How much do the electrons of the mendelevium atom repel?

The mendelevium atom has 101 electrons and a fixed nucleus, with H = Σᵢ(−½∇ᵢ² − 101/rᵢ) + W (continuum, nonrelativistic, atomic units), where W sums 1/rᵢⱼ over 5050 pairs. Bound ⟨W⟩ and ⟨Σ1/rᵢ⟩ in an exact ground state, of energy E.

Bounds are rounded outwards (lower ones down, upper ones up). The gap and percentages come from the printed numbers.

The Hartree–Fock determinant [Rn] 5f¹⁴ 7s ²S gives E ≤ −32031. So for any number t, a lower bound L on H + tW gives, in the ground state, t⟨W⟩ ≥ L − E ≥ L + 32031. Smearing the 101 electrons to Gaussians of width s lowers their repulsion, and their difference from a screening charge (charges q shaped like exp(−r²/a²)) has a positive Coulomb energy. Dropping that square gives Onsager's inequality W ≥ Σᵢu(rᵢ) − D, with u(r) = maxₛ[Σq erf(r/√(a² + s²))/r − 1/(√(2π)s)] and D = ΣΣqq′/√(π(a² + a′²)). That leaves independent electrons, whose lowest levels we add up. At t = 0, (q, a) = (3.8, 0.021), (15.9, 0.078), (38.8, 0.24), (40, 0.78) gives D ≤ 12462.38 (the unrounded sum of self-energies near 274, 1293, 2502, 818 and cross terms near 844, 691, 220, 2758, 915, 2146). At a few radii, with one term for each Gaussian and the smeared electron's self-energy last, adding the terms as rounded:

r | best s | u(r) | screened charge 101 − ru
0.01 | 0.011 | 171 + 227 + 182 + 58 − 36 = 602 | 95.0
0.03 | 0.016 | 113 + 215 + 181 + 58 − 25 = 542 | 84.7
0.1 | 0.034 | 38.0 + 143.7 + 170.9 + 57.5 − 11.7 = 398.4 | 61.2
0.3 | 0.081 | 12.7 + 53.0 + 117.2 + 54.9 − 4.9 = 232.9 | 31.1
1 | 0.28 | 3.80 + 15.90 + 38.80 + 36.48 − 1.42 = 93.56 | 7.4
3 | 1.2 | 1.27 + 5.30 + 12.93 + 13.29 − 0.33 = 32.46 | 3.6
10 | 4.2 | 0.380 + 1.589 + 3.877 + 3.996 − 0.095 = 9.747 | 3.5

Lower bounds on the filled levels of −½∇² − 101/r + u are 1s² −4514.41, 2s² −802.94, 2p⁶ −781.30, 3s² −210.40, 3p⁶ −199.10, 3d¹⁰ −177.42, 4s² −55.98, 4p⁶ −50.51, 4d¹⁰ −40.10, 4f¹⁴ −25.59, 5s² −12.53, 5p⁶ −10.24, 5d¹⁰ −6.10, 6s² −2.06, 6p⁶ −1.50, 5f¹⁴ −1.15, 6d −0.79, so E ≥ −20063.89 − 12462.38 ≥ −32527. That gap, 496 or 1.5% of the upper bound's size, gets divided by t, so t can't be small, while a large t distorts the atom.

The ground state's kinetic energy is |E| (virial theorem), so rescaling it gives the sharper 2|E| − t⟨W⟩ ≤ 2√(|E||L|). As |E| − √(|E||L|) grows with |E| here, 32031 may stand for |E|. The table shows both versions.

t | L | ⟨W⟩, plain | ⟨W⟩, rescaled
−1 | −49169 | ≤ 17138 | ≤ 15309
−0.7 | −43238 | ≤ 16010 | ≤ 14812
−0.5 | −39702 | ≤ 15342 | ≤ 14520
−0.3 | −36520 | ≤ 14964 | ≤ 14473
−0.2 | −35087 | ≤ 15280 | ≤ 14932
−0.15 | −34411 | ≤ 15867 | ≤ 15583
−0.07 | −33378 | ≤ 19243 | ≤ 19045
0.07 | −31737 | ≥ 4200 | ≥ 4209
0.15 | −30919 | ≥ 7413 | ≥ 7478
0.2 | −30443 | ≥ 7940 | ≥ 8040
0.3 | −29557 | ≥ 8246 | ≥ 8412
0.5 | −28037 | ≥ 7988 | ≥ 8253
0.7 | −26797 | ≥ 7477 | ≥ 7810

At t = −0.3, with u and D multiplied by 0.7, (q, a) = (2.6, 0.017), (10.7, 0.058), (31.5, 0.16), (56, 0.44) gives 0.7D ≤ 11018.01 (the unrounded sum of self-energies near 111, 551, 1732, 1990 and cross terms near 364, 402, 261, 1564, 1066, 2976) and, per electron, the lower bounds 1s² −4645.97, 2s² −903.53, 2p⁶ −887.65, 3s² −281.35, 3p⁶ −272.50, 3d¹⁰ −255.49, 4s² −105.78, 4p⁶ −101.01, 4d¹⁰ −91.85, 4f¹⁴ −78.82, 5s² −47.28, 5p⁶ −44.88, 5d¹⁰ −40.33, 5f¹⁴ −34.07, 5g⁹ −26.65, so H + tW ≥ −25501.07 − 11018.01 ≥ −36520. Hence ⟨W⟩ ≤ 2(32031 − √(32031 × 36520))/(−0.3) ≤ 14473.

At t = 0.3, with u and D multiplied by 1.3, (q, a) = (4.1, 0.022), (16.7, 0.085), (36.4, 0.28), (21.5, 0.92) gives 1.3D ≤ 11687.64 (the unrounded sum of self-energies near 396, 1702, 2454, 261 and cross terms near 1144, 779, 141, 3047, 570, 1194) and, per electron, the lower bounds 1s² −4425.22, 2s² −741.84, 2p⁶ −715.32, 3s² −174.14, 3p⁶ −161.05, 3d¹⁰ −136.03, 4s² −36.50, 4p⁶ −30.78, 4d¹⁰ −20.14, 4f¹⁴ −5.83, 5s² −4.77, 5p⁶ −2.90, 33 at the edge of the continuum −0.01, so H + tW ≥ −17868.89 − 11687.64 ≥ −29557. Hence ⟨W⟩ ≥ 2(32031 − √(32031 × 29557))/0.3 ≥ 8412.

So 8412 ≤ ⟨W⟩ ≤ 14473, around the determinant's 12017. The width is 50% of that value and 12 times the energy gap, and rescaling removed 9.8% of the plain interval. The virial theorem also gives 101⟨Σ1/rᵢ⟩ = ⟨W⟩ + 2|E|, so ⟨Σ1/rᵢ⟩ is between (8412 + 64062)/101 ≥ 717 and (14473 + 65054)/101 ≤ 788. The determinant has 2 × 100.4 + 2 × 23.9 + 6 × 24.0 + 2 × 9.5 + 6 × 9.5 + 10 × 9.4 + 2 × 4.4 + 6 × 4.3 + 10 × 4.2 + 14 × 4.0 + 2 × 2.1 + 6 × 2.0 + 10 × 1.8 + 14 × 1.3 + 2 × 0.8 + 6 × 0.7 + 1 × 0.2 ≈ 754, subshell by subshell. The ratio of repulsion to nuclear attraction, ⟨W⟩/(⟨W⟩ + 2|E|), lies between 0.114 and 0.185, where Thomas–Fermi theory has 1/7.